Which operators carry a lower bound: 3 electrons in 3 orbitals of the thioformyl radical with its C–H bond stretched to 1.60 Å

The thioformyl radical (CHS, SMILES [CH]=S), with its C–H bond stretched from 1.08 to 1.60 Å. Bond lengths in Å: C–S 1.56. We keep 3 electrons in 3 localized ROHF/6-31G* orbitals of the doublet, and freeze the other 20. Filled in the mean field: 1 = σ(C–H). Half filled: 2 = σ*(S–C–H). Empty: 3 = σ*(C–H).

Let a_p and b_p remove an up and a down electron from orbital p, and E_pq = a_p†a_q + b_p†b_q. Then H = Σ h_pq E_pq + ½ Σ (pq|rs) (E_pq E_rs − δ_qr E_ps) is defined by these rounded integrals, with h_pq = h_qp and (pq|rs) = (qp|rs) = (rs|pq). Any others are set to zero. That can drop small repulsion integrals, apart from their mean field, which we add to h. With that and the rounding, this H is only a model of the active space. Energies are in millihartree.
h11 = −1565, h22 = −1123, h33 = −1022, h12 = 66, h13 = −118, h23 = 41
(11|11) = 558, (11|22) = 417, (11|33) = 504, (22|22) = 424, (22|33) = 404, (33|33) = 517
(12|12) = 82, (13|13) = 113, (23|23) = 75
(11|12) = −9, (11|13) = 62, (11|23) = −46, (22|12) = −57, (22|13) = 34, (22|23) = 17, (33|12) = 18, (33|13) = 31, (33|23) = −39
(12|13) = −52, (12|23) = −46, (13|23) = 50

E₀ is the lowest energy of this finite-basis H for 3 electrons with total spin 1/2. ⟨H⟩ is linear in the moments γ_pq = ⟨E_pq⟩ and Γ(pq|rs) = ⟨E_pq E_rs⟩ − δ_qr γ_ps, the spin-free one- and two-electron reduced density matrices (RDMs). As H is real, we can take the state to be real, with γ_pq = γ_qp and Γ(pq|rs) = Γ(rs|pq) = Γ(qp|sr). Minimizing ⟨H⟩ over all values of the moments that meet a chosen set of necessary conditions is a semidefinite program, and gives a lower bound (the variational 2-RDM method, or bootstrap).

Our operators are the excitations E_pq, the triplet excitations M_pq = √6 b_p†a_q, the singlet pairs S_pq = b_q a_p + b_p a_q, the triplet pairs T_pq = √6 a_q a_p, the hole pairs S† and T†, and c_p = √2 a_p and c†. The square roots only clear fractions. Averaging a state over all directions of its spin leaves γ and Γ unchanged, so we always do so, for trial states too. Then γ and Γ determine the averages of our operators' products. Normal ordering gives
⟨M_pq†M_rs⟩ = 3δ_pr γ_qs − Γ(qp|rs) − 2Γ(qs|rp)
⟨S_pq†S_rs⟩ = Γ(pr|qs) + Γ(ps|qr)
For holes, add 2δ_pq w_rs + 2δ_rs w_pq − δ_ps w_rq − δ_rq w_ps to each Γ(pq|rs), where w = δ − γ.

The N-representability conditions that we impose are:
- Sum rules, two for the number of electrons and one for the total spin: R = Σ γ_pp − 3, R_pq = Σ_r Γ(pq|rr) − 2γ_pq and V = Σ Γ(pq|qp) are zero.
- Box bounds: 0 ≤ γ_pp ≤ 2, 0 ≤ Γ(pp|qq) ≤ 4, and any other γ is within ±1 and Γ within ±2.
- ⟨A†A⟩ ≥ 0 for each single operator A above.
- The square O†O has ⟨O†O⟩ ≥ 0 for every real combination O of the operators in a chosen basis, so that their moment matrix ⟨A†B⟩ is positive semidefinite. It has a block for each type of operator, and the constant 1 counts as type E. Complete blocks give the P (S, T), Q (S†, T†) and G (E, M) conditions.

This H is small enough to diagonalize, so we do that first. To make a trial state, we take the main kets of the exact lowest state, and optimize and round their amplitudes. This trial state, which we don't normalize, gives an upper bound. In its kets, pq creates the singlet pair a_p†b_q† + a_q†b_p†, pp creates a_p†b_p†, and a lone p creates a_p†.
ψ = 200|11 2⟩ − 24|33 2⟩ + 17|12 3⟩ + 14|33 1⟩ − 13|22 3⟩ + 7|13 2⟩
Its energy is U ≈ −2968.995, and its correlation energy, counted from its first ket, is 26. The orbitals hold 1.95, 1.00 and 0.05 electrons. By the gap we mean U minus the lower bound, and by a gain or loss a rise or fall of the lower bound. We also use E₀ to judge our progress and decide when to stop.

We start with all 43 operators in the basis. The bound is then −2969.239, and the gap is 0.244. Adding the T1 and T2 conditions as well, ⟨O†O + OO†⟩ ≥ 0 for every cubic O, would leave 0.031. The question is which of our operators the bound needs, if we let the gap grow to a limit of about 8.8. Choices are made before rounding, and ties or very near ties are broken arbitrarily. Gains, losses and computed bounds follow from the rounded gaps, so a very small gain or loss shows as zero. Moments, matrix entries, weights and other diagnostics are each rounded from unrounded values, so they can disagree in the last digits, or show as zero when small. Numbers are computed in floating point unless they are called proved. Proved bounds are rounded outwards, and the windows between them come from the printed numbers, as do percentages. By the minimizer we mean the optimal moments, taken near their analytic centre if they aren't unique.

Leaving aside the smallest blocks:
block | operators | gap without it | gap with no other block
E | 10 | 0.249 | 29.88
M | 9 | 2.816 | 66.5
S | 6 | 3.24 | 254.2
S† | 6 | 3.57 | 400
T | 3 | 0.244 | 2644
T† | 3 | 0.244 | 2374

The dual solution is a certificate: it writes ⟨H⟩ as the bound plus nonnegative terms, such as weighted squares. A term's slack is its value in ψ, so the slacks add up to the gap and show where the bound, or ψ, falls short. In a tight certificate, an operator's square can therefore have a large weight only if the operator nearly annihilates ψ. A certificate's split into squares isn't unique, so squares that we quote in different places can come from different splits.

These are some of the certificate's main squares:
weight | operator | slack
134 | S13 + 0.48 S23 − 0.26 S33 − 0.22 S22 + … | 0.01
120 | S13† − 0.66 S12† − 0.31 S11† + 0.13 S23† + … | 0.004
120 | M13 − 0.27 M12 − 0.24 M11 + 0.2 M23 + … | 0.20
40 | S23 + 0.84 S22 + 0.2 S33 − 0.11 S12 + … | 0.02
26 | S12† − 0.94 S22† − 0.63 S11† − 0.06 S23† + … | 0.01
7.8 | E33 + 0.99 E11 + 0.73 E12 − 1.99 + … | 0.001
Since S13 takes an electron from the nearly empty σ*(C–H), it nearly annihilates ψ, and its square averages to only 0.0050 there.
To see why S12† and S23† go together, note that S12†|12 3⟩ = 2 S23†|11 2⟩ and S12†|13 2⟩ = −S23†|11 2⟩. In ψ, |12 3⟩, |13 2⟩ and |11 2⟩ have amplitudes 17, 7 and 200, so they cancel in S12† − 0.14 S23†. Its square averages to 0.015 in ψ, against 0.036 for S12† alone.
Since M13 puts an electron into the nearly full σ(C–H), it nearly annihilates ψ, and its square averages to only 0.13 there.

Losses from leaving out sum rules instead: the R_pp → 0.016; the other R_pq → 0.000; the spin rules → 0.023; all but R → 0.321.

We first remove the whole of blocks E, T, T†, c and c†, which leaves a gap of 0.249. From here we remove one operator at a time. Removing an operator is like adding an infinite ε to its diagonal entry in the moment matrix. As ε grows, the bound falls at the rate Z, the operator's diagonal entry in the certificate's Gram matrix. But Z shrinks as other operators take over, at first over the range r = −Z/(dZ/dε). So Zr is a rough guide to the loss. It is usually too low, and far too low if the others can't take over fully. One extra solve gives Z and r for every operator, from the interior-point solver's Hessian on the central path at a barrier weight of gap/200. The first time, we try every removal by solving again. After that we try the four with the least Zr, five at random, and those that lost least when last tried. We take the one that loses least, and the tables show it with a random sample of the others that we tried.

With 21 operators left, the gap is 0.249. We try 21 removals, and show 9.
operator | Z | r | Zr | loss
M23 | 4.8 | 0.065 | 0.31 | 0.695
M31 | 2.1 | 8.1 | 17 | 1.743
M33 | 3.0 | 0.039 | 0.12 | 0.380
S11 | 0.22 | 2.0 | 0.44 | 1.275
S13 | 133 | 0.025 | 3.3 | 0.958
S22 | 38 | 0.091 | 3.5 | 8.38
S11† | 22 | 0.064 | 1.4 | 8.86
S13† | 120 | 0.027 | 3.2 | 1.432
S22† | 25 | 0.076 | 1.9 | 8.70
We remove M33, which flips the spin in σ*(C–H).
The new minimizer has Γ(33|33) = 0.048 (0.037 in ψ). For A = M33 and B = M23,
⟨A†A⟩ = 3γ33 − 3Γ(33|33) = 0.003
⟨A†B⟩ = −3Γ(23|33) = 0.034, ⟨B†B⟩ = 3γ33 − 2Γ(22|33) − Γ(23|32) = 0.08
So O = A − 0.4B has ⟨O†O⟩ = −0.011, against 0.019 in ψ.

With 20 operators left, the gap is 0.629. We try 9 removals, and show 8.
operator | Z | r | Zr | loss
M11 | 8.3 | 0.023 | 0.19 | 0.522
M23 | 3.1 | 0.062 | 0.19 | 0.375
M32 | 0.74 | 3.1 | 2.3 | 1.907
S11 | 0.27 | 1.4 | 0.38 | 0.991
S13 | 100 | 0.0043 | 0.43 | 10.31
S22 | 30 | 0.021 | 0.63 | 8.35
S33 | 14 | 0.052 | 0.73 | 13.98
S22† | 36 | 0.025 | 0.90 | 10.09
We remove M23, which moves an electron from σ*(C–H) to σ*(S–C–H) and flips its spin. That makes S33† matter more: its loss rises from 2.56 to 3.55.

With 19 operators left, the gap is 1.004. We try 8 removals, and show 6.
operator | Z | r | Zr | loss
M11 | 13 | 0.041 | 0.53 | 0.765
M21 | 0.28 | 2.2 | 0.62 | 0.964
M32 | 0.94 | 4.3 | 4.0 | 1.629
S11 | 0.27 | 1.4 | 0.38 | 0.934
S13 | 111 | 0.0068 | 0.75 | 41.8
S33† | 1.0 | 1.4 | 1.4 | 3.55
We remove M11, which flips the spin in σ(C–H). That makes M13 matter more: its loss rises from 1.611 to 3.30.
The new minimizer has Γ(11|12) = 0.016 (0.000 in ψ; coefficient −18 in ⟨H⟩, counting every term with this moment) and Γ(11|11) = 1.948 (1.933 in ψ). For A = M11 and B = M12,
⟨A†A⟩ = 3γ11 − 3Γ(11|11) = 0.005
⟨A†B⟩ = 3γ12 − 3Γ(11|12) = −0.050, ⟨B†B⟩ = 3γ22 − 2Γ(11|22) − Γ(12|21) = 0.08
So O = A + 0.5B has ⟨O†O⟩ = −0.025, against 0.014 in ψ.

With 18 operators left, the gap is 1.769. We try 12 removals, and show 7.
operator | Z | r | Zr | loss
M12 | 8.2 | 0.051 | 0.42 | 0.802
M13 | 122 | 0.70 | 85 | 3.30
M31 | 2.1 | 13 | 27 | 3.30
S11 | 0.30 | 1.5 | 0.45 | 1.056
S12 | 1.8 | 0.62 | 1.1 | 2.15
S13 | 114 | 0.0030 | 0.34 | 62.0
S13† | 114 | 0.0027 | 0.31 | 4.79
We remove M12, which moves an electron from σ*(S–C–H) to σ(C–H) and flips its spin.

With 17 operators left, the gap is 2.571. We try 10 removals, and show 7.
operator | Z | r | Zr | loss
M21 | 0.92 | 4.2 | 3.9 | 2.50
M22 | 0.75 | 2.2 | 1.7 | 2.38
S11 | 0.55 | 2.0 | 1.1 | 2.45
S12 | 2.5 | 0.75 | 1.9 | 4.00
S13 | 84 | 0.0017 | 0.14 | 61.3
S22 | 35 | 0.019 | 0.67 | 24.83
S13† | 132 | 0.0024 | 0.32 | 38.1
We remove M22, which flips the spin in σ*(S–C–H).

With 16 operators left, the gap is 4.95. We try 10 removals, and show 7.
operator | Z | r | Zr | loss
M21 | 0.22 | 0.52 | 0.11 | 0.12
S11 | 1.7 | 0.75 | 1.3 | 3.72
S13 | 73 | 0.0012 | 0.088 | 61.8
S22 | 21 | 0.0038 | 0.080 | 26.4
S11† | 78 | 0.021 | 1.6 | 51.9
S22† | 18 | 0.0049 | 0.088 | 36.7
S33† | 2.0 | 0.76 | 1.5 | 4.45
We remove M21, which moves an electron from σ(C–H) to σ*(S–C–H) and flips its spin.
The new minimizer has Γ(13|13) = −0.28 (−0.23 in ψ; coefficient 113 in ⟨H⟩) and Γ(13|31) = 0.000 (−0.015 in ψ; coefficient 113 in ⟨H⟩). For A = M13, B = M31, C = M21 and D = M32,
⟨A†A⟩ = 3γ33 − 2Γ(11|33) − Γ(13|31) = 0.1613
⟨A†B⟩ = −3Γ(13|13) = 0.8424, ⟨B†B⟩ = 3γ11 − 2Γ(11|33) − Γ(13|31) = 5.838
⟨A†C⟩ = −3Γ(12|13) = −0.2524, ⟨B†C⟩ = −2Γ(11|23) − Γ(12|31) = −0.020, ⟨C†C⟩ = 3γ11 − 2Γ(11|22) − Γ(12|21) = 2.92
⟨A†D⟩ = −3Γ(13|23) = 0.253, ⟨B†D⟩ = 3γ12 − 2Γ(12|33) − Γ(13|32) = 0.049, ⟨C†D⟩ = −3Γ(12|32) = 0.00, ⟨D†D⟩ = 3γ22 − 2Γ(22|33) − Γ(23|32) = 2.92
So O = A − 0.14B + 0.09C − 0.08D has ⟨O†O⟩ = −0.0021, against 0.025 in ψ.

Next we remove these, with the gap after each: M13 → 5.07; M31 → 5.07; M32 → 5.07.

Every removal that we try now would take the gap past our limit, so we stop. A check of all the removals shows that the cheapest, of S11, would raise it to 12.17. We end with these 12 operators, for which the bound is −2974.07 and the gap is 5.07:
Complete blocks: S, S†

Losses don't add. Two operators that can stand in for each other lose more together than the sum, and two that need each other lose less. We try a random 40 of the 54 pairs that share an orbital or a block. These are the three that lose most relative to the sum, the two that lose least, and two more at random:
A | B | without A | without B | without both
S11 | S11† | 7.10 | 54.6 | 738
S12 | S12† | 16.16 | 58.1 | 791
S22 | S33 | 26.3 | 122.4 | 130.1
S22 | S22† | 26.3 | 36.6 | 641
S23 | S23† | 90.4 | 19.07 | 808
S11† | S22† | 54.6 | 36.6 | 70.4
S13† | S23† | 36.8 | 19.07 | 201.6

For comparison, a greedy search upwards from an empty basis picks these, with the gap after each: S12, S13, S23 and S33 → 1353; S11 → 868; S22 → 254.2; E12, E13 and E22 → 85.5; E21 → 52.7; the constant → 40.9; E31 → 37.6.

For a proof in whole numbers, we take the conditions that we chose, and leave out operators or split blocks wherever that loses little. We then search for whole numbers near their sum-of-squares certificate for 4⟨H⟩, by lattice reduction and simulated annealing, having found nothing good enough for 2⟨H⟩. Each Gram matrix Z below is given by its lower triangle. It is positive semidefinite, since in Gaussian elimination every pivot is positive, and so Σ Z_AB ⟨A†B⟩ ≥ 0.

S23: 618
S13: 164 355
S33: −75 −79 353
S22: 28 −92 66 171
S12: −94 −38 65 5 23
S11: −35 −16 53 8 13 9
Pivots: 618, 311, 333, 130, 0.25, 0.05

S12†: 647
S13†: −170 439
S11†: 33 −20 384
S22†: −55 0 74 50
S23†: −90 36 −69 −6 24
S33†: 35 −19 60 9 −15 11
Pivots: 647, 394, 382, 30, 0.35, 0.04

Sum rules: −2627 R + 501 R11 − 256 R12 + 640 R13 + 497 R22 + 48 R23 + 477 R33 − 171 V
Subtract the averages of all these from 4⟨H⟩. For example, these coefficients of 4⟨H⟩ split as follows:
Γ(12|13): −416 = −140 (S) − 276 (S†)
Γ(12|21): 328 = 23 (S) + 647 (S†) − 342 (sum rules)
Γ(12|23): −368 = −188 (S) − 180 (S†)
Γ(13|13): 452 = 212 (S) + 240 (S†)
Γ(13|23): 400 = 260 (S) + 140 (S†)
The remainder is −11881 − 9γ11 + 244Γ(11|33) + 80Γ(22|22), which by the box bounds is at least −11899.
So E₀ ≥ −11899/4. The computed bound was −2974.07, so this shorter proof gives up 0.68.

With the trial state, we have proved −2974.75 ≤ E₀ ≤ −2968.99, a window of 5.76, or 22% of ψ's correlation energy. Our earlier diagonalization gave E₀ ≈ −2969.03, so the lower bound is off by 5.72 and the upper by 0.04.